Raising a lower bound a few operators at a time: 8 electrons in 7 orbitals of the molecule C=CC=C=O with its C1–H6 and C1–H7 bonds stretched to 1.70 Å

The molecule C₄H₄O (SMILES C=CC=C=O, with its heavy atoms numbered from the left), with its C1–H6 and C1–H7 bonds stretched from 1.08 to 1.70 Å. Bond lengths in Å: C1–C2 1.33. We keep 8 electrons in 7 localized RHF/6-31G orbitals, and freeze the other 28. Filled in the mean field: 1 = p(O), 2 = σ(C1–H6), 3 = σ(C1–H7), 4 = π(C1–C2). Empty: 5 = π*(C1–C2), 6 = σ*(C1–H6), 7 = σ*(C1–H7).

Let a_p and b_p remove an up and a down electron from orbital p, and E_pq = a_p†a_q + b_p†b_q. Then H = Σ h_pq E_pq + ½ Σ (pq|rs) (E_pq E_rs − δ_qr E_ps) is defined by these rounded integrals, with h_pq = h_qp and (pq|rs) = (qp|rs) = (rs|pq). Any others are set to zero. That can drop small repulsion integrals, apart from their mean field, which we add to h. With that and the rounding, this H is only a model of the active space. Energies are in millihartree.
h11 = −1982, h22 = −2477, h33 = −2472, h44 = −2399, h55 = −2112, h66 = −2160, h77 = −2179, h14 = −18, h15 = −65, h23 = −165, h26 = −355, h27 = −32, h36 = −27, h37 = −334, h45 = −266, h67 = 21
(11|11) = 699, (11|22) = 100, (11|33) = 108, (11|44) = 139, (11|55) = 145, (11|66) = 102, (11|77) = 108, (22|22) = 524, (22|33) = 313, (22|44) = 327, (22|55) = 334, (22|66) = 519, (22|77) = 327, (33|33) = 519, (33|44) = 323, (33|55) = 330, (33|66) = 322, (33|77) = 516, (44|44) = 450, (44|55) = 459, (44|66) = 336, (44|77) = 339, (55|55) = 491, (55|66) = 344, (55|77) = 348, (66|66) = 553, (66|77) = 341, (77|77) = 551
(23|23) = 18, (24|24) = 16, (25|25) = 20, (26|26) = 162, (27|27) = 20, (34|34) = 15, (35|35) = 19, (36|36) = 21, (37|37) = 161, (45|45) = 137, (56|56) = 15, (57|57) = 15, (67|67) = 22
(11|15) = −29, (11|45) = −22, (22|14) = 13, (22|15) = 16, (22|23) = 19, (22|26) = 14, (22|27) = −17, (22|36) = 40, (22|37) = 88, (22|45) = 86, (33|14) = 12, (33|15) = 15, (33|23) = 26, (33|26) = 85, (33|27) = 38, (33|36) = −22, (33|45) = 85, (44|15) = 17, (44|23) = 19, (44|26) = 91, (44|37) = 91, (44|67) = −32, (55|15) = 17, (55|23) = 24, (55|26) = 99, (55|37) = 98, (55|67) = −31, (66|14) = 13, (66|15) = 16, (66|23) = 13, (66|27) = −20, (66|36) = 36, (66|37) = 97, (66|45) = 89, (77|14) = 12, (77|15) = 16, (77|23) = 22, (77|26) = 99, (77|27) = 33, (77|36) = −24, (77|45) = 89
(23|26) = 30, (23|27) = 12, (23|37) = 27, (23|45) = 18, (24|25) = 17, (24|46) = 12, (24|56) = 14, (25|35) = 13, (25|46) = 13, (25|56) = 16, (26|27) = 13, (26|37) = 43, (26|45) = 42, (26|67) = −23, (27|67) = 13, (34|35) = 16, (34|47) = 12, (34|57) = 13, (35|47) = 12, (35|57) = 15, (36|37) = 14, (36|67) = 12, (37|45) = 41, (37|67) = −25, (46|56) = 12, (47|57) = 12

E₀ is the lowest energy of this finite-basis H for 8 electrons with total spin 0. ⟨H⟩ is linear in the moments γ_pq = ⟨E_pq⟩ and Γ(pq|rs) = ⟨E_pq E_rs⟩ − δ_qr γ_ps, the spin-free one- and two-electron reduced density matrices (RDMs). As H is real, we can take the state to be real, with γ_pq = γ_qp and Γ(pq|rs) = Γ(rs|pq) = Γ(qp|sr). Minimizing ⟨H⟩ over all values of the moments that meet a chosen set of necessary conditions is a semidefinite program, and gives a lower bound (the variational 2-RDM method, or bootstrap).

Our operators are the excitations E_pq, the triplet excitations M_pq = √6 b_p†a_q, the singlet pairs S_pq = b_q a_p + b_p a_q, the triplet pairs T_pq = √6 a_q a_p, the hole pairs S† and T†, and c_p = √2 a_p and c†. The square roots only clear fractions. Averaging a state over all directions of its spin leaves γ and Γ unchanged, so we always do so, for trial states too. Then γ and Γ determine the averages of our operators' products. Normal ordering gives
⟨E_pq†E_rs⟩ = δ_pr γ_qs + Γ(qp|rs)
⟨M_pq†M_rs⟩ = 3δ_pr γ_qs − Γ(qp|rs) − 2Γ(qs|rp)
⟨S_pq†S_rs⟩ = Γ(pr|qs) + Γ(ps|qr)
⟨T_pq†T_rs⟩ = Γ(pr|qs) − Γ(ps|qr)
For holes, add 2δ_pq w_rs + 2δ_rs w_pq − δ_ps w_rq − δ_rq w_ps to each Γ(pq|rs), where w = δ − γ.

The N-representability conditions that we impose are:
- Sum rules, two for the number of electrons and one for the total spin: Σ γ_pp = 8, Σ_r Γ(pq|rr) = 7γ_pq and Σ_r Γ(pr|rq) = −2γ_pq.
- Box bounds: 0 ≤ γ_pp ≤ 2, 0 ≤ Γ(pp|qq) ≤ 4, and any other γ is within ±1 and Γ within ±2.
- ⟨A†A⟩ ≥ 0 for each single operator A above.
- The square O†O has ⟨O†O⟩ ≥ 0 for every real combination O of the operators in a chosen basis, so that their moment matrix ⟨A†B⟩ is positive semidefinite. It has a block for each type of operator, and the constant 1 counts as type E. Complete blocks give the P (S, T), Q (S†, T†) and G (E, M) conditions.

This H is small enough to diagonalize, so we do that first. To make a trial state, we take the main kets of the exact lowest state, and optimize and round their amplitudes. This trial state, which we don't normalize, gives an upper bound. In its kets, pq creates the singlet pair a_p†b_q† + a_q†b_p†, and pp creates a_p†b_p†.
ψ = 100|11 22 33 44⟩ − 20|11 22 44 77⟩ − 20|11 33 44 66⟩ − 19|11 22 33 55⟩ + 4|11 22 34 57⟩ + 4|11 22 55 77⟩ + 4|11 24 33 56⟩ + 4|11 33 55 66⟩ + 4|11 44 66 77⟩ − 3|11 22 44 67⟩ − 3|11 33 44 67⟩ − 2|11 22 36 44⟩ − 2|11 23 44 66⟩ − 2|11 26 37 44⟩ − |11 22 44 66⟩ + |11 23 44 55⟩ − |11 23 44 77⟩ − |11 24 56 77⟩ + |11 26 37 55⟩ + |11 27 44 66⟩ − |11 34 57 66⟩ + |11 36 44 77⟩ − |11 55 66 77⟩
Its energy is U ≈ −11430.852, and its correlation energy, counted from its first ket, is 105. The orbitals hold 2.00, 1.91, 1.91, 1.92, 0.08, 0.09 and 0.09 electrons. By the gap we mean U minus the lower bound, and by a gain or loss a rise or fall of the lower bound. We also solve with complete blocks beforehand, and use that bound and E₀ to judge our progress and decide when to stop.

We start with the operators that come nearest to annihilating ψ, those whose ⟨A†A⟩ in ψ is under 0.1 times its average over all states with this number and spin:
Block E: E12, E13, E14, E15, E16, E17, E25, E27, E35, E36, E46, E47, E55, E66, E77
Block M: M11, M12, M13, M14, M15, M16, M17, M22, M25, M27, M33, M35, M36, M44, M46, M47, M55, M66, M77
Block S: S26, S37, S45, S55, S56, S57, S67
Block S†: S11†, S12†, S13†, S14†, S15†, S16†, S17†, S23†, S24†, S26†, S34†, S37†, S45†
Block T: T26, T37, T45, T56, T57, T67
Block T†: all but T25†, T27†, T35†, T36†, T46†, T47†, T56†, T57† and T67†
Block c: c5, c6, c7
Block c†: c1†, c4†
The bound is then −18053.

At each step we look for single operators or small groups that would rule out the current minimizer, and shortlist them, mainly by cheap estimates that use ψ. We try each candidate by solving again, and keep the one that raises the bound most per operator. Those that we show or work through are picked afterwards: the winner, and a sample that favours large gains and violations. Choices are made before rounding, and ties or very near ties are broken arbitrarily. Gains, losses and computed bounds follow from the rounded gaps, so a very small gain or loss shows as zero. Moments, matrix entries, weights and other diagnostics are each rounded from unrounded values, so they can disagree in the last digits, or show as zero when small. Numbers are computed in floating point unless they are called proved. Proved bounds are rounded outwards, and the windows between them come from the printed numbers, as do percentages. By the minimizer we mean the optimal moments, taken near their analytic centre if they aren't unique.

The dual solution is a certificate: it writes ⟨H⟩ as the bound plus nonnegative terms, such as weighted squares. A term's slack is its value in ψ, so the slacks add up to the gap and show where the bound, or ψ, falls short. In a tight certificate, an operator's square can therefore have a large weight only if the operator nearly annihilates ψ. A certificate's split into squares isn't unique, so squares that we quote in different places can come from different splits.

Step 1. The gap is 6622. We try 29 candidates, and show 9.
(a) The minimizer has Γ(26|66) = 2 (0.00 in ψ; coefficient 0 in ⟨H⟩), γ26 = −0.80 (0.00 in ψ; coefficient −710 in ⟨H⟩, counting every term with this moment), γ22 = 2, γ66 = 0, Γ(22|66) = 0, Γ(26|62) = 0 and Γ(66|66) = 0. For O = M66 + 0.7 M62,
⟨O†O⟩ = [3γ66 − 3Γ(66|66)] + 0.49[3γ22 − 2Γ(22|66) − Γ(26|62)] + 1.4[3γ26 − 3Γ(26|66)] = 0.00 + 2.94 − 11.76 = −8.82, against 2.8 in ψ.
Adding M62 would constrain Γ(26|66), Γ(22|26), Γ(26|77), Γ(26|55) and 5 more, whose box-bound terms have slack 342 + 286 + 102 + 102 + 231 = 1063. It gains 847.
(b) The minimizer has Γ(22|26) = 2 (0.00 in ψ; coefficient 28 in ⟨H⟩) and Γ(22|22) = 2. For O = M22 + M26,
⟨O†O⟩ = [3γ22 − 3Γ(22|22)] + [3γ66 − 2Γ(22|66) − Γ(26|62)] + 2[3γ26 − 3Γ(22|26)] = 0.00 + 0.00 − 16.80 = −16.80, against 0.3 in ψ.
Adding M26 would constrain Γ(26|66), Γ(22|26), Γ(26|77), Γ(26|55) and 5 more, whose box-bound terms have slack 342 + 286 + 102 + 102 + 216 = 1048. It gains 958.
(c) The minimizer has Γ(36|73) = −2 (−0.01 in ψ; coefficient 28 in ⟨H⟩), γ67 = 0, γ77 = 0, Γ(36|63) = 0 and Γ(37|73) = 0. For O = E36 + E37,
⟨O†O⟩ = [γ66 + Γ(36|63)] + [γ77 + Γ(37|73)] + 2[γ67 + Γ(36|73)] = 0.00 + 0.00 − 4.00 = −4.00, against 0.11 in ψ.
Adding E37 would constrain Γ(37|77), Γ(37|55), Γ(37|66) and Γ(36|73), whose box-bound terms have slack 325 + 115 + 111 + 7 = 558. It gains 607.
Gains from other candidates: E26 → 598; E37, E45 and E73 → 1346; E73 → 478; M37 → 939; M67 → 294; S44† → 694.
We keep M26, which moves an electron from σ*(C1–H6) to σ(C1–H6) and flips its spin. The new certificate has M26 in the square of M26 + 0.51 M66 + 0.42 M22 − 0.08 M27 + …, with weight 52, and its cross terms with M26 supply 8.7 of the coefficient 26 of Γ(26|72) in ⟨H⟩.

In tables, O combines the new operators, and perhaps some already in the basis, so that its square has a negative average at the minimizer.

Step 2. The gap is 5664. We try 30 candidates, and show 7.
Slack in each block or other part of the certificate, leaving out any that rounds to zero: box bounds 5517, single operators 88, E 26, M 16, S 7, S† 3, T 1, c 6.
The off-diagonal moments that lower the minimizer's energy most, relative to ψ, are Γ(26|77) = −2 (0.00 in ψ; coefficient 198 in ⟨H⟩), Γ(26|55) = −2 (0.00 in ψ; coefficient 198 in ⟨H⟩), Γ(37|55) = −2 (0.00 in ψ; coefficient 196 in ⟨H⟩) and Γ(37|66) = −2 (0.00 in ψ; coefficient 194 in ⟨H⟩).
The minimizer has Γ(37|55) = −2 (0.00 in ψ; coefficient 196 in ⟨H⟩), Γ(37|77) = 2 (0.00 in ψ; coefficient 0 in ⟨H⟩), γ55 = 0.40, γ77 = 0.64, Γ(37|73) = −0.42, Γ(55|55) = 0.05, Γ(55|77) = 0.52 and Γ(77|77) = 0.01. For O = E37 + 0.8 E55 − 0.7 E77,
⟨O†O⟩ = [γ77 + Γ(37|73)] + 0.64[γ55 + Γ(55|55)] + 0.49[γ77 + Γ(77|77)] + 1.6Γ(37|55) − 1.4Γ(37|77) − 1.12Γ(55|77) = 0.22 + 0.29 + 0.32 − 3.20 − 2.80 − 0.58 = −5.75, against 0.25 in ψ.
Adding E37 would constrain Γ(37|77), Γ(37|55), Γ(37|66), Γ(36|73) and Γ(27|73), whose box-bound terms have slack 325 + 115 + 111 + 21 + 16 = 588. It gains 477.
Other candidates:
add | O | ⟨O†O⟩ | in ψ | gain
E37, E73 | E37 + E55 + 0.9 E73 | −10 | 1.1 | 757
E62 | E62 + 0.7 E27 + 0.7 E77 | −4.4 | 1.9 | 93
M37 | M36 − 0.9 M37 | −14 | 0.2 | 805
S44 | S44 + 0.9 S26 + 0.9 S55 | −12 | 2.6 | 683
S22† | S22† + S45† | −8.0 | 0.17 | 186
S44† | S44† − S45† | −12 | 0.1 | 691
We keep M37, which moves an electron from σ*(C1–H7) to σ(C1–H7) and flips its spin.

Step 3. The gap is 4859. We try 30 candidates, and show 12.
(a) The minimizer has Γ(44|45) = 2 (0.00 in ψ; coefficient 0 in ⟨H⟩), γ45 = −1 (0.00 in ψ; coefficient −532 in ⟨H⟩), γ44 = 1.72, γ55 = 0.29, Γ(44|44) = 1.43, Γ(44|55) = 0.07 and Γ(45|54) = −0.05. For O = M44 + M45,
⟨O†O⟩ = [3γ44 − 3Γ(44|44)] + [3γ55 − 2Γ(44|55) − Γ(45|54)] + 2[3γ45 − 3Γ(44|45)] = 0.87 + 0.78 − 18.00 = −16.35, against 0.3 in ψ.
Adding M45 would constrain Γ(44|45), γ45, Γ(26|54), Γ(37|54) and 6 more, whose box-bound terms have slack 388 + 206 + 171 + 167 + 173 = 1105. It gains 670.
(b) The minimizer has Γ(44|45) = 2 (0.00 in ψ; coefficient 0 in ⟨H⟩) and γ45 = −1 (0.00 in ψ; coefficient −532 in ⟨H⟩). For A = S44† and B = S45†,
⟨A†A⟩ = 4 − 4γ44 + 2Γ(44|44) = 0
⟨A†B⟩ = −2γ45 + 2Γ(44|45) = 6, ⟨B†B⟩ = 2 − γ44 − γ55 + Γ(44|55) + Γ(45|54) = 0.01
So O = A − B has ⟨O†O⟩ = −12, against 0.1 in ψ.
Adding S44† would constrain Γ(44|45), γ45, Γ(24|64) and Γ(34|74), whose box-bound terms have slack 388 + 206 + 48 + 48 = 690. It gains 691.
(c) The minimizer has Γ(27|67) = −2 (0.00 in ψ; coefficient 26 in ⟨H⟩), γ66 = 1, γ77 = 1, Γ(22|77) = 1.34, Γ(27|72) = −0.04, Γ(66|77) = 0.87 and Γ(67|76) = 0.56. For O = M27 − M76,
⟨O†O⟩ = [3γ77 − 2Γ(22|77) − Γ(27|72)] + [3γ66 − 2Γ(66|77) − Γ(67|76)] + 6Γ(27|67) = 0.36 + 0.70 − 12.00 = −10.94, against 0.3 in ψ.
Adding M76 would constrain Γ(37|67), Γ(11|67), Γ(27|67), Γ(37|66) and 2 more, whose box-bound terms have slack 99 + 54 + 52 + 30 + 32 = 267. It gains 203.
Gains from other candidates: M54 → 536; M67 → 192; S22 and S66 → 688; S24 → 87; S44 → 682; S77 → 200; S22† and S66† → 619; S56† → 86; T27† → 46.
We keep S44†, which puts a singlet pair into π(C1–C2). The new certificate has S44† in the square of S44† − 0.96 S45† − 0.13 S14† + 0.11 S37† + …, with weight 53, and its cross terms with S44† supply all of the coefficient 24 of Γ(34|74) in ⟨H⟩.

Step 4. The gap is 4168. We try 32 candidates, and show 10.
Terms with most slack, taking at most one from each block: 162(2 + Γ(26|26)) has 262; 161(2 + Γ(37|37)) has 261; 137(2 + Γ(45|45)) has 224.
(a) The minimizer has Γ(23|23) = −2 (0.01 in ψ; coefficient 18 in ⟨H⟩), Γ(67|67) = −2 (0.00 in ψ; coefficient 22 in ⟨H⟩), Γ(27|27) = −2 (0.00 in ψ; coefficient 20 in ⟨H⟩), Γ(22|22) = 0, Γ(26|26) = −2, Γ(33|33) = 0, Γ(36|36) = −2, Γ(37|37) = −2, Γ(66|66) = 0 and Γ(77|77) = 0. For O = S22 + S33 + S66 + S77,
⟨O†O⟩ = 2Γ(22|22) + 2Γ(33|33) + 2Γ(66|66) + 2Γ(77|77) + 4Γ(23|23) + 4Γ(26|26) + 4Γ(27|27) + 4Γ(36|36) + 4Γ(37|37) + 4Γ(67|67) = 0.00 (diagonal) − 48.00 (cross terms) = −48.00, against 4.8 in ψ.
Adding S22, S33, S66 and S77 would constrain Γ(26|26), Γ(37|37), Γ(24|25), Γ(34|35) and 15 more, whose box-bound terms have slack 262 + 261 + 68 + 64 + 649 = 1304. They gain 1459.
(b) The minimizer has Γ(23|27) = −2 (0.00 in ψ; coefficient 24 in ⟨H⟩), γ22 = 1, γ77 = 1, Γ(22|33) = 1.39, Γ(22|77) = 1.35, Γ(23|32) = 0.22 and Γ(27|72) = −0.03. For O = M27 − M32,
⟨O†O⟩ = [3γ77 − 2Γ(22|77) − Γ(27|72)] + [3γ22 − 2Γ(22|33) − Γ(23|32)] + 6Γ(23|27) = 0.33 + 0.00 − 12.00 = −11.67, against 0.3 in ψ.
Adding M32 would constrain Γ(23|26), Γ(11|23), Γ(23|27), Γ(22|23) and 2 more, whose box-bound terms have slack 119 + 84 + 48 + 28 + 39 = 318. It gains 229.
Gains from other candidates: M67 → 194; M74 → 110; M76 → 205; S22, S33 and S66 → 918; S22 and S66 → 687; S22†, S33†, S66† and S77† → 1382; S22† and S66† → 649; T27† → 47.
We keep S22, S33, S66 and S77.

Step 5. The gap is 2709. We try 33 candidates, and show 13.
Slack by part: box bounds 2470, single operators 26, E 10, M 26, S 162, S† 11, c 4.
Terms with most slack: 137(2 + Γ(45|45)) has 224; 86(2 + Γ(26|73)) has 175; 84(2 + Γ(26|54)) has 171.
(a) The minimizer has Γ(45|45) = −2 (−0.36 in ψ; coefficient 137 in ⟨H⟩), Γ(44|44) = 1.34 and Γ(55|55) = 0.00. For O = S55 + 0.7 S44,
⟨O†O⟩ = 2Γ(55|55) + 0.98Γ(44|44) + 2.8Γ(45|45) = 0.00 + 1.31 − 5.60 = −4.29, against 1.0 in ψ.
Adding S44 would constrain Γ(45|45), Γ(24|24) and Γ(34|34), whose box-bound terms have slack 224 + 32 + 30 = 286. It gains 278.
(b) The minimizer has Γ(26|76) = 2 (0.00 in ψ; coefficient −46 in ⟨H⟩), γ66 = 0.76, γ77 = 0.78, Γ(22|66) = 0.36, Γ(26|62) = −0.18, Γ(66|77) = 1.19 and Γ(67|76) = −0.17. For O = M67 + 0.9 M26,
⟨O†O⟩ = [3γ77 − 2Γ(66|77) − Γ(67|76)] + 0.81[3γ66 − 2Γ(22|66) − Γ(26|62)] − 5.4Γ(26|76) = 0.13 + 1.41 − 10.80 = −9.26, against 0.42 in ψ.
Adding M67 would constrain Γ(26|76), Γ(26|77), Γ(44|67) and Γ(36|73), whose box-bound terms have slack 92 + 30 + 25 + 4 = 151. It gains 153.
(c) The minimizer has Γ(24|52) = −2 (0.00 in ψ; coefficient 34 in ⟨H⟩) and Γ(25|46) = −2 (−0.08 in ψ; coefficient 26 in ⟨H⟩). For A = M54, B = M22 and C = M26,
⟨A†A⟩ = 3γ44 − 2Γ(44|55) − Γ(45|54) = 4.65
⟨A†B⟩ = −Γ(22|45) − 2Γ(24|52) = 6, ⟨B†B⟩ = 3γ22 − 3Γ(22|22) = 1.87
⟨A†C⟩ = −2Γ(25|46) − Γ(26|45) = 6, ⟨B†C⟩ = 3γ26 − 3Γ(22|26) = −1.54, ⟨C†C⟩ = 3γ66 − 2Γ(22|66) − Γ(26|62) = 1.76
So O = A − 0.9B − 0.9C has ⟨O†O⟩ = −17, against 5.5 in ψ.
Adding M54 would constrain Γ(26|45), Γ(37|45), Γ(25|46), Γ(35|47) and 5 more, whose box-bound terms have slack 161 + 158 + 50 + 46 + 64 = 479. It gains 163.
Gains from other candidates: E26 → 69; E45 → 27; M45 → 185; M52 → 141; M64 → 115; M74 → 107; S27 → 233; S36 → 256; S55† → 227; T27† → 45.
We keep S44, which takes a singlet pair from π(C1–C2). The new certificate has S44 in the square of S55 + 0.54 S44 + 0.33 S37 + 0.28 S26 + …, with weight 63, and its cross terms with S44 supply all of the coefficient 137 of Γ(45|45) in ⟨H⟩.

Step 6. The gap is 2431. We try 33 candidates, and show 10.
(a) The minimizer has γ37 = −0.78 (0.00 in ψ; coefficient −668 in ⟨H⟩) and Γ(22|37) = 2 (0.00 in ψ; coefficient 176 in ⟨H⟩). For A = T27† and B = T23†,
⟨A†A⟩ = 6 − 3γ22 − 3γ77 + Γ(22|77) − Γ(27|72) = 0.40
⟨A†B⟩ = −3γ37 + Γ(22|37) − Γ(23|72) = 5.78, ⟨B†B⟩ = 6 − 3γ22 − 3γ33 + Γ(22|33) − Γ(23|32) = 1.16
So O = A − 0.9B has ⟨O†O⟩ = −9.1, against 0.26 in ψ.
Adding T27† would constrain Γ(22|37) and Γ(26|72), whose box-bound terms have slack 7 + 4 = 11. It gains 46.
(b) The minimizer has Γ(26|76) = 2 (0.00 in ψ; coefficient −46 in ⟨H⟩), Γ(22|77) = 0.76, Γ(27|72) = −0.03 and Γ(66|66) = 0.47. For O = S27 − S66,
⟨O†O⟩ = [Γ(22|77) + Γ(27|72)] + 2Γ(66|66) − 4Γ(26|76) = 0.73 + 0.94 − 8.00 = −6.33, against 0.22 in ψ.
Adding S27 would constrain Γ(23|73), Γ(26|76), Γ(26|77) and Γ(26|72), whose box-bound terms have slack 108 + 92 + 30 + 4 = 234. It gains 232.
(c) The minimizer has Γ(37|67) = 2 (0.01 in ψ; coefficient −50 in ⟨H⟩), Γ(33|66) = 0.68, Γ(36|63) = −0.19 and Γ(77|77) = 0.47. For O = S36 − 0.9 S77,
⟨O†O⟩ = [Γ(33|66) + Γ(36|63)] + 1.62Γ(77|77) − 3.6Γ(37|67) = 0.49 + 0.76 − 7.20 = −5.95, against 0.17 in ψ.
Adding S36 would constrain Γ(23|26), Γ(37|67), Γ(37|66) and Γ(26|63), whose box-bound terms have slack 119 + 99 + 29 + 18 = 265. It gains 252.
Gains from other candidates: E23 → 34; M32 → 169; M45 → 189; M53 → 124; M67 → 159; S24 → 86; S56† → 83.
We keep S36, which takes a singlet pair from σ(C1–H7) and σ*(C1–H6). Since S36 takes an electron from the nearly empty σ*(C1–H6), it nearly annihilates ψ, and its square averages to only 0.084 there. The new certificate has S36 in the square of S36 + 0.47 S67 + 0.39 S22 + 0.36 S66 + …, with weight 38, and its cross terms with S36 supply all of the coefficient 60 of Γ(23|26) in ⟨H⟩.

Step 7. The gap is 2179. We try 33 candidates, and show 10.
(a) The minimizer has Γ(26|76) = 2 (0.00 in ψ; coefficient −46 in ⟨H⟩), Γ(22|77) = 0.71, Γ(27|72) = −0.19 and Γ(66|66) = 0.47. For O = S27 − 0.9 S66,
⟨O†O⟩ = [Γ(22|77) + Γ(27|72)] + 1.62Γ(66|66) − 3.6Γ(26|76) = 0.52 + 0.76 − 7.20 = −5.92, against 0.20 in ψ.
Adding S27 would constrain Γ(26|73), Γ(23|73), Γ(26|76) and Γ(26|77), whose box-bound terms have slack 175 + 108 + 92 + 30 = 405. It gains 263.
(b) The minimizer has Γ(25|46) = −2 (−0.08 in ψ; coefficient 26 in ⟨H⟩) and Γ(35|47) = −2 (−0.08 in ψ; coefficient 24 in ⟨H⟩). For A = M54, B = M26 and C = M37,
⟨A†A⟩ = 3γ44 − 2Γ(44|55) − Γ(45|54) = 4.01
⟨A†B⟩ = −2Γ(25|46) − Γ(26|45) = 6, ⟨B†B⟩ = 3γ66 − 2Γ(22|66) − Γ(26|62) = 1.84
⟨A†C⟩ = −2Γ(35|47) − Γ(37|45) = 6, ⟨B†C⟩ = −2Γ(23|76) − Γ(26|73) = −1.08, ⟨C†C⟩ = 3γ77 − 2Γ(33|77) − Γ(37|73) = 1.74
So O = A − 0.9B − 0.9C has ⟨O†O⟩ = −16, against 5.3 in ψ.
Adding M54 would constrain Γ(26|45), Γ(37|45), Γ(25|46), Γ(35|47) and 6 more, whose box-bound terms have slack 161 + 158 + 50 + 46 + 64 = 479. It gains 164.
(c) The minimizer has Γ(25|46) = −2 (−0.08 in ψ; coefficient 26 in ⟨H⟩) and Γ(26|45) = −2 (−0.08 in ψ; coefficient 84 in ⟨H⟩). For A = S24† and B = S56†,
⟨A†A⟩ = 2 − γ22 − γ44 + Γ(22|44) + Γ(24|42) = 0.54
⟨A†B⟩ = Γ(25|46) + Γ(26|45) = −4, ⟨B†B⟩ = 2 − γ55 − γ66 + Γ(55|66) + Γ(56|65) = 1.05
So O = A + 0.9B has ⟨O†O⟩ = −5.8, against 1.2 in ψ.
Adding S56† would constrain Γ(26|45) and Γ(25|46), whose box-bound terms have slack 161 + 50 = 211. It gains 83.
Gains from other candidates: E26, E45 and E73 → 553; E45 → 27; E53 → 64; M34 and M75 → 184; M45 → 188; M53 → 122; M67 → 159.
We keep S27, which takes a singlet pair from σ(C1–H6) and σ*(C1–H7). Since S27 takes an electron from the nearly empty σ*(C1–H7), it nearly annihilates ψ, and its square averages to only 0.082 there. The new certificate has S27 in the square of S27 − 0.48 S26 + 0.47 S67 + 0.42 S33 + …, with weight 32, and its cross terms with S27 supply all of the coefficient 54 of Γ(23|73) in ⟨H⟩.

Step 8. The gap is 1916. We try 32 candidates, and show 12.
(a) The minimizer has Γ(37|54) = −2 (0.03 in ψ; coefficient 82 in ⟨H⟩), Γ(34|57) = −2 (−0.06 in ψ; coefficient 26 in ⟨H⟩), Γ(33|55) = 0.06, Γ(35|53) = 0.06, Γ(44|77) = 0.34 and Γ(47|74) = −0.17. For O = S35 + S47,
⟨O†O⟩ = [Γ(33|55) + Γ(35|53)] + [Γ(44|77) + Γ(47|74)] + 2[Γ(34|57) + Γ(37|54)] = 0.12 + 0.17 − 8.00 = −7.71, against 0.10 in ψ.
Adding S35 and S47 would constrain Γ(37|54), Γ(34|57), Γ(37|55), Γ(47|75) and Γ(45|77), whose box-bound terms have slack 167 + 50 + 34 + 16 + 12 = 279. They gain 129, and separately they gain 29 and 0.
(b) The minimizer has Γ(25|46) = −2 (−0.08 in ψ; coefficient 26 in ⟨H⟩), Γ(26|45) = −2 (−0.08 in ψ; coefficient 84 in ⟨H⟩), Γ(22|44) = 2.30 (3.67 in ψ), Γ(24|42) = −0.92, Γ(55|66) = 0.61 and Γ(56|65) = −0.27. For O = S56 + 0.9 S24,
⟨O†O⟩ = [Γ(55|66) + Γ(56|65)] + 0.81[Γ(22|44) + Γ(24|42)] + 1.8[Γ(25|46) + Γ(26|45)] = 0.34 + 1.12 − 7.20 = −5.74, against 1.2 in ψ.
Adding S24 would constrain Γ(26|45) and Γ(25|46), whose box-bound terms have slack 161 + 50 = 211. It gains 83.
(c) The minimizer has Γ(26|54) = −2 (0.03 in ψ; coefficient 84 in ⟨H⟩) and Γ(37|54) = −2 (0.03 in ψ; coefficient 82 in ⟨H⟩). For A = E45, B = E26, C = E37 and D = E73,
⟨A†A⟩ = γ55 + Γ(45|54) = 0.09
⟨A†B⟩ = Γ(26|54) = −2, ⟨B†B⟩ = γ66 + Γ(26|62) = 0.68
⟨A†C⟩ = Γ(37|54) = −2, ⟨B†C⟩ = Γ(26|73) = −2, ⟨C†C⟩ = γ77 + Γ(37|73) = 0.62
⟨A†D⟩ = Γ(37|45) = −2, ⟨B†D⟩ = Γ(26|37) = −2, ⟨C†D⟩ = Γ(37|37) = −0.60, ⟨D†D⟩ = γ33 + Γ(37|73) = 1.24
So O = A + 0.9B + 0.8C + 0.7D has ⟨O†O⟩ = −14, against 0.7 in ψ.
Adding E26, E37, E45 and E73 would constrain Γ(26|54), Γ(37|54), Γ(26|37), Γ(37|45) and 5 more, whose box-bound terms have slack 171 + 167 + 165 + 158 + 239 = 900. They gain 858.
Gains from other candidates: E26, E37 and E45 → 524; E37 → 26; M32 → 57; M34 → 25; M45 → 188; M54 → 165; M64 → 102; S56† → 80; T25 → 20.
We keep E26, E37, E45 and E73. The new certificate has E73 in the square of E26 + 0.97 E73 + 0.95 E45 + 0.92 E37 + …, with weight 44, and its cross terms with E73 supply all of the coefficient 86 of Γ(26|37) in ⟨H⟩.

Step 9. The gap is 1058. We try 29 candidates, and show 10.
Off the diagonal, the energy is lowered most by Γ(37|44) = −2 (0.00 in ψ; coefficient 182 in ⟨H⟩), Γ(26|44) = −2 (0.00 in ψ; coefficient 182 in ⟨H⟩) and Γ(22|45) = −2 (0.00 in ψ; coefficient 172 in ⟨H⟩).
add | O | ⟨O†O⟩ | in ψ | gain
E52 | E52 + 0.8 E35 + 0.8 E46 | −4.2 | 1.7 | 71
E53 | E53 + 0.8 E25 + 0.8 E47 | −4.2 | 1.7 | 65
E54 | E26 + 0.9 E54 | −1.7 | 1.5 | 165
E62 | E45 + 0.9 E62 | −2.2 | 1.5 | 179
M45 | M45 − 0.8 M22 − 0.7 M26 | −14 | 0.2 | 151
M53 | M25 − 0.9 M53 | −7.0 | 4.4 | 48
M54 | M54 − 0.9 M22 − 0.9 M26 | −17 | 5.5 | 168
S24 | S56 + 0.9 S24 | −5.7 | 1.2 | 81
S34 | S57 + 0.8 S34 | −3.2 | 0.95 | 37
S56† | S24† + S56† | −6.3 | 1.6 | 80
We keep E62, which moves an electron from σ(C1–H6) to σ*(C1–H6).

Step 10. The gap is 879. We try 29 candidates, and show 12.
Slack by part: box bounds 578, single operators 25, E 77, M 21, S 169, S† 8, T† 1.
Terms with most slack: the square of S55 + 0.94 S33 + 0.92 S44 + 0.87 S77 + … with weight 13 has 76; 36(2 + Γ(23|54)) has 72; 36(2 + Γ(23|45)) has 72.
(a) The minimizer has Γ(24|52) = −2 (0.00 in ψ; coefficient 34 in ⟨H⟩) and Γ(24|56) = −2 (−0.06 in ψ; coefficient 28 in ⟨H⟩). For A = M45, B = M22 and C = M26,
⟨A†A⟩ = 3γ55 − 2Γ(44|55) − Γ(45|54) = 1.55
⟨A†B⟩ = −Γ(22|45) − 2Γ(24|52) = 6, ⟨B†B⟩ = 3γ22 − 3Γ(22|22) = 2.16
⟨A†C⟩ = −2Γ(24|56) − Γ(26|54) = 4.26, ⟨B†C⟩ = 3γ26 − 3Γ(22|26) = −1.65, ⟨C†C⟩ = 3γ66 − 2Γ(22|66) − Γ(26|62) = 1.97
So O = A − 0.8B − 0.7C has ⟨O†O⟩ = −14, against 0.2 in ψ.
Adding M45 would constrain Γ(24|56), Γ(34|57), Γ(46|65), Γ(47|75) and 2 more, whose box-bound terms have slack 54 + 50 + 16 + 16 + 8 = 144. It gains 161.
(b) The minimizer has γ23 = 1.00 (0.01 in ψ; coefficient −330 in ⟨H⟩) and γ77 = 0.76 (0.09 in ψ). For A = S37† and B = S27†,
⟨A†A⟩ = 2 − γ33 − γ77 + Γ(33|77) + Γ(37|73) = 0.04
⟨A†B⟩ = −γ23 + Γ(23|77) + Γ(27|73) = −1.01, ⟨B†B⟩ = 2 − γ22 − γ77 + Γ(22|77) + Γ(27|72) = 0.51
So O = A + 0.8B has ⟨O†O⟩ = −1.2, against 0.05 in ψ.
Adding S27† gains 77.
(c) The minimizer has γ36 = −0.71 (−0.03 in ψ; coefficient −54 in ⟨H⟩), γ26 = −0.74 (0.00 in ψ; coefficient −710 in ⟨H⟩), Γ(26|63) = −0.51 (−0.01 in ψ; coefficient 0 in ⟨H⟩), γ66 = 0.74, Γ(26|62) = 0.04 and Γ(36|63) = −0.32. For O = E36 + 0.8 E26 + 0.8,
⟨O†O⟩ = [γ66 + Γ(36|63)] + 0.64[γ66 + Γ(26|62)] + 0.64 + 1.6Γ(26|63) + 1.6γ36 + 1.28γ26 = 0.42 + 0.50 + 0.64 − 0.82 − 1.14 − 0.95 = −1.35, against 0.64 in ψ.
Adding the constant gains 88.
Gains from other candidates: E32 → 58; E52 → 69; M24 → 36; M24 and M34 → 154; M54 → 153; S23 → 121; S24, S25 and S46 → 127; S55† → 79; T27† → 72.
We keep M45, which moves an electron from π*(C1–C2) to π(C1–C2) and flips its spin.

Step 11. The gap is 718. We try 30 candidates, and show 10.
(a) The minimizer has Γ(25|35) = −2 (−0.02 in ψ; coefficient 26 in ⟨H⟩), γ22 = 1.35, γ55 = 0.53, Γ(22|55) = 0.31, Γ(25|52) = 0.09, Γ(33|55) = 0.43 and Γ(35|53) = 0.08. For O = M35 − 0.8 M52,
⟨O†O⟩ = [3γ55 − 2Γ(33|55) − Γ(35|53)] + 0.64[3γ22 − 2Γ(22|55) − Γ(25|52)] + 4.8Γ(25|35) = 0.65 + 2.14 − 9.60 = −6.81, against 3.5 in ψ.
Adding M52 would constrain Γ(25|35), Γ(25|46) and Γ(15|22), whose box-bound terms have slack 52 + 50 + 4 = 106. It gains 58.
(b) The minimizer has Γ(22|23) = 2 (0.00 in ψ; coefficient 38 in ⟨H⟩), Γ(22|22) = 0.70, Γ(22|33) = 2.35, Γ(23|32) = −0.65, Γ(25|25) = 0.22 and Γ(55|55) = 0.29. For O = S23 + 0.8 S55 − 0.7 S22,
⟨O†O⟩ = [Γ(22|33) + Γ(23|32)] + 1.28Γ(55|55) + 0.98Γ(22|22) + 3.2Γ(25|35) − 2.8Γ(22|23) − 2.24Γ(25|25) = 1.70 + 0.37 + 0.69 − 6.40 − 5.60 − 0.49 = −9.73, against 3.7 in ψ.
Adding S23 would constrain Γ(25|35) and Γ(22|23), whose box-bound terms have slack 52 + 28 = 80. It gains 114.
Gains from other candidates: E44 → 40; E52 → 70; M32 → 44; M53 → 51; M54 → 97; S36† → 94; S55† → 62; c2† and c3† → 25.
We keep S23, which takes a singlet pair from σ(C1–H6) and σ(C1–H7). The new certificate has S23 in the square of S37 + 0.8 S23 + 0.74 S26 + 0.31 S55 + …, with weight 26, and its cross terms with S23 supply all of the coefficient 26 of Γ(25|35) in ⟨H⟩.

Step 12. The gap is 604. We try 30 candidates, and show 10.
Slack by part: box bounds 339, single operators 27, E 63, M 17, S 149, S† 5, T† 2, c 2.
Terms with most slack: 36(2 + Γ(23|54)) has 72; 36(2 + Γ(23|45)) has 72; the square of S22 + 0.96 S55 + 0.86 S66 + 0.84 S45 + … with weight 11 has 66.
Off the diagonal, the energy is lowered most by Γ(37|44) = −2 (0.00 in ψ; coefficient 182 in ⟨H⟩), Γ(26|44) = −2 (0.00 in ψ; coefficient 182 in ⟨H⟩), Γ(22|45) = −2 (0.00 in ψ; coefficient 172 in ⟨H⟩) and γ23 = 0.86 (0.01 in ψ; coefficient −330 in ⟨H⟩).
add | O | ⟨O†O⟩ | in ψ | gain
E23 | E23 + E45 | −3.3 | 0.16 | 89
E32 | E32 + E45 | −3.3 | 0.16 | 85
M24 | M24 − 0.9 M35 | −6.7 | 0.25 | 32
M32 | M32 + 0.8 M22 | −3.5 | 0.26 | 35
M54 | M26 − M54 + 0.9 M37 | −11 | 5.3 | 96
S34 | S57 + 0.8 S34 | −2.7 | 0.95 | 41
T27† | T37† + 0.9 T27† | −3.9 | 0.18 | 91
T36† | T26† + T36† | −4.2 | 0.25 | 77
c2†, c3† | c2† + c3† | −0.88 | 0.16 | 35
c2†, c3†, c7† | c2† + c3† − 0.3 c7† | −1.1 | 0.33 | 46
We keep M54, which moves an electron from π(C1–C2) to π*(C1–C2) and flips its spin.

Steps 13 to 24, showing only what we keep:
step | gap | add | O | ⟨O†O⟩ | in ψ | gain
13 | 508 | E23 | E23 + E45 | −3.2 | 0.16 | 85
14 | 423 | E54 | E23 + 0.7 E54 | −1.5 | 1.0 | 78
15 | 345 | E44 | E37 + E44 − 0.9 E23 + 0.8 E73 | −7.2 | 4.6 | 84
16 | 261.2 | E22, E33 | E15 + 0.7 E22 − 0.7 E33 | −5.5 | 0.16 | 122.3
17 | 138.9 | E76 | E76 − 0.7 E44 + 0.6 E33 | −0.63 | 0.22 | 26.6
18 | 112.3 | E32 | E23 − E32 | −1.4 | 0.16 | 22.6
19 | 89.7 | E67 | E67 + 0.7 E23 − 0.6 E66 − 0.5 E22 + 0.5 E33 | −0.13 | 0.10 | 11.5
20 | 78.2 | S22† | S22† + S44† | −4.9 | 0.30 | 8.6
21 | 69.6 | S33† | S33† + S44† | −7.0 | 0.30 | 22.8
22 | 46.8 | M62 | M26 + 0.9 M45 − 0.4 M54 − 0.4 M62 | −1.0 | 0.40 | 5.2
23 | 41.6 | M73 | M37 + M45 − 0.4 M54 − 0.4 M73 | −1.3 | 0.35 | 10.6
24 | 31.0 | E63 | E37 − 0.6 E45 + 0.2 E73 + 0.1 E63 | −0.022 | 0.025 | 3.0

With 31 operators added, the bound is −11458.89 and the gap is 28.04. We stop here to keep the program small.

If a square averages to −v at the minimizer, forcing it up to zero should raise the bound by about kv²/2, where k is its stiffness. A new operator often gains more than that, since it allows other squares too. One extra solve gives the stiffness of every square: 1/k = gᵀ(∇²Φ)⁻¹g, where g is the gradient of that average with respect to the independent moments, and Φ = −μ Σ log det is the interior-point solver's barrier, summed over the blocks and scalar inequalities, at the central path's point with μ = gap/200. These estimates can be a poor guide, so we leave them out at steps where box bounds account for much of the gap.

To judge what completing one block would gain, we can add up kv²/2 over the negative eigenvectors that it would have at the last minimizer:
block | lowest eigenvalue | Σ kv²/2 | gain
E | −0.31 | 0.39 | 12.16
M | −0.53 | 1.5 | 5.63
S | −0.11 | 0.08 | 2.71
S† | −0.49 | 1.0 | 7.76
T | −0.22 | 0.49 | 1.33
T† | −0.21 | 2.4 | 3.68
Completing every block, which gives all of P, Q and G, would leave a gap of 11.48. Adding the T1 and T2 conditions as well, ⟨O†O + OO†⟩ ≥ 0 for every cubic O, would leave 1.893.

The sum-of-squares certificate for the conditions that we chose, rounded to rational numbers and verified in exact arithmetic, proves E₀ ≥ −11458.90. These are some of its main squares:
weight | operator | slack
197 | E37 + 0.26 E26 + 0.25 E73 − 0.18 E77 + … | 2.0
173 | E26 + 0.24 E62 − 0.2 E66 − 0.19 E22 + … | 1.7
69 | E66 + 0.97 E22 − 0.62 E33 − 0.55 E77 + … | 1.5
56 | E45 − 0.61 E55 + 0.59 E77 + 0.55 E33 + … | 1.1
52 | M45 − 0.45 M22 − 0.43 M33 − 0.39 M66 + … | 2.6
40 | M26 + 0.42 M66 + 0.29 M22 + 0.28 M37 + … | 2.1
To see why E37 and E73 go together, note that E37|11 22 44 77⟩ = E73|11 22 33 44⟩. These kets have amplitudes −20 and 100 in ψ, so they cancel in E37 + 0.2 E73. Its square averages to 0.0090 in ψ, against 0.085 for E37 alone.
The sum E22 + E66 counts the electrons in σ(C1–H6) and σ*(C1–H6) together, and that number fluctuates much less than its parts: its variance is 0.0056 in ψ, against 0.16 for E66 alone.
The sum E22 + E66 counts the electrons in σ(C1–H6) and σ*(C1–H6) together, and that number fluctuates much less than its parts: its variance is 0.0056 in ψ, against 0.16 for E22 alone.

With the trial state, we have proved −11458.90 ≤ E₀ ≤ −11430.85, a window of 28.05, or 27% of ψ's correlation energy. Our earlier diagonalization gave E₀ ≈ −11432.46, so the lower bound is off by 26.44 and the upper by 1.61.